Energy bounds for the spin-1 XXZ chain with bonds from the substitution A → AAB, B → AAA

An infinite chain has spins Sₙ of length 1 (ħ = 1). A bond of type A adds SˣₙSˣₙ₊₁ + SʸₙSʸₙ₊₁ + 2 SᶻₙSᶻₙ₊₁ to H, and one of type B adds −(SˣₙSˣₙ₊₁ + SʸₙSʸₙ₊₁) − 2 SᶻₙSᶻₙ₊₁. The letters are those of the infinite word that A → AAB, B → AAA generates. Bound the ground-state energy per site, e.

Bounds are rounded outwards (lower ones down, upper ones up). Gaps come from the printed bounds.

The word begins AABAABAAAAABAABAAAAABAAB. The letter counts transform by [[2, 3], [1, 0]], with leading eigenvalue 3, so A and B have frequencies 3/4 and 1/4. Counting longer words in the substituted ones gives theirs likewise. Share each term equally among the windows of three spins that hold it. H is the sum of the windows' operators, so e is at least the mean of their lowest levels.

bonds | frequency | operator | lowest level
AA | 1/2 | 0.5 (Sˣ₁Sˣ₂ + Sʸ₁Sʸ₂) + Sᶻ₁Sᶻ₂ + 0.5 (Sˣ₂Sˣ₃ + Sʸ₂Sʸ₃) + Sᶻ₂Sᶻ₃ | −2.2594
AB | 1/4 | 0.5 (Sˣ₁Sˣ₂ + Sʸ₁Sʸ₂) + Sᶻ₁Sᶻ₂ − 0.5 (Sˣ₂Sˣ₃ + Sʸ₂Sʸ₃) − Sᶻ₂Sᶻ₃ | −2.1337
BA | 1/4 | −0.5 (Sˣ₁Sˣ₂ + Sʸ₁Sʸ₂) − Sᶻ₁Sᶻ₂ + 0.5 (Sˣ₂Sˣ₃ + Sʸ₂Sʸ₃) + Sᶻ₂Sᶻ₃ | −2.1337

So e ≥ −2.1966.

On four spins equal shares give −2.1853. Shares may depend on the word, if they still add up along the chain. These optimized and rounded ones do better:

bonds | frequency | operator | lowest level
AAA | 1/4 | 0.35 (Sˣ₁Sˣ₂ + Sʸ₁Sʸ₂) + 0.25 Sᶻ₁Sᶻ₂ + 0.3 (Sˣ₂Sˣ₃ + Sʸ₂Sʸ₃) + 1.5 Sᶻ₂Sᶻ₃ + 0.35 (Sˣ₃Sˣ₄ + Sʸ₃Sʸ₄) + 0.25 Sᶻ₃Sᶻ₄ | −2.214365
AAB | 1/4 | 0.35 (Sˣ₁Sˣ₂ + Sʸ₁Sʸ₂) + 0.25 Sᶻ₁Sᶻ₂ + 0.35 (Sˣ₂Sˣ₃ + Sʸ₂Sʸ₃) + 1.75 Sᶻ₂Sᶻ₃ − 0.35 (Sˣ₃Sˣ₄ + Sʸ₃Sʸ₄) − 0.1 Sᶻ₃Sᶻ₄ | −2.226666
ABA | 1/4 | 0.3 (Sˣ₁Sˣ₂ + Sʸ₁Sʸ₂) − 0.3 (Sˣ₂Sˣ₃ + Sʸ₂Sʸ₃) − 1.8 Sᶻ₂Sᶻ₃ + 0.3 (Sˣ₃Sˣ₄ + Sʸ₃Sʸ₄) | −1.912301
BAA | 1/4 | −0.35 (Sˣ₁Sˣ₂ + Sʸ₁Sʸ₂) − 0.1 Sᶻ₁Sᶻ₂ + 0.35 (Sˣ₂Sˣ₃ + Sʸ₂Sʸ₃) + 1.75 Sᶻ₂Sᶻ₃ + 0.35 (Sˣ₃Sˣ₄ + Sʸ₃Sʸ₄) + 0.25 Sᶻ₃Sᶻ₄ | −2.226666

So e ≥ −2.1450.

From above, cut the chain into blocks in symmetrized ground states, so that cut bonds average to zero. For example, open blocks have ground energies −2.732 for A, −2.000 for B, −6.762 for AAA, −6.428 for AAB and −6.604 for ABA. Optimized cuts give e ≤ −1.276 for blocks of up to 2 spins, −1.639 for 4, −1.817 for 6, −1.879 for 8 and −1.930 for 10. With up to six, the main blocks are AABAA (75% of the spins) and AAAAA (25%). After 6 substitutions A and B become blocks of 729 and 729 spins that tile the chain with the frequencies of A and B. On them, matrix-product states of bond dimension 16 have energies of at most −1550.23 and −1550.23, so the mean energy over the mean length gives e ≤ −2.1265.

In the optimized lower bounds below, each window may pass to the next any operator on their common spins, which can beat the shares printed above. A gap is the distance to −2.1265, as a fraction of |e| ≈ 2.1265.

spins | words | equal shares | gap | optimized | gap | time
3 | 3 | −2.1966 | 3.3% | −2.166 | 1.9% | 0.2 s
4 | 4 | −2.1853 | 2.8% | −2.140 | 0.63% | 0.6 s
5 | 6 | −2.163 | 1.7% | −2.1310 | 0.21% | 6 s

Hence −2.1310 ≤ e ≤ −2.1265. The lower bound comes from the optimized windows of five spins in this table, by a separate certificate that is not printed.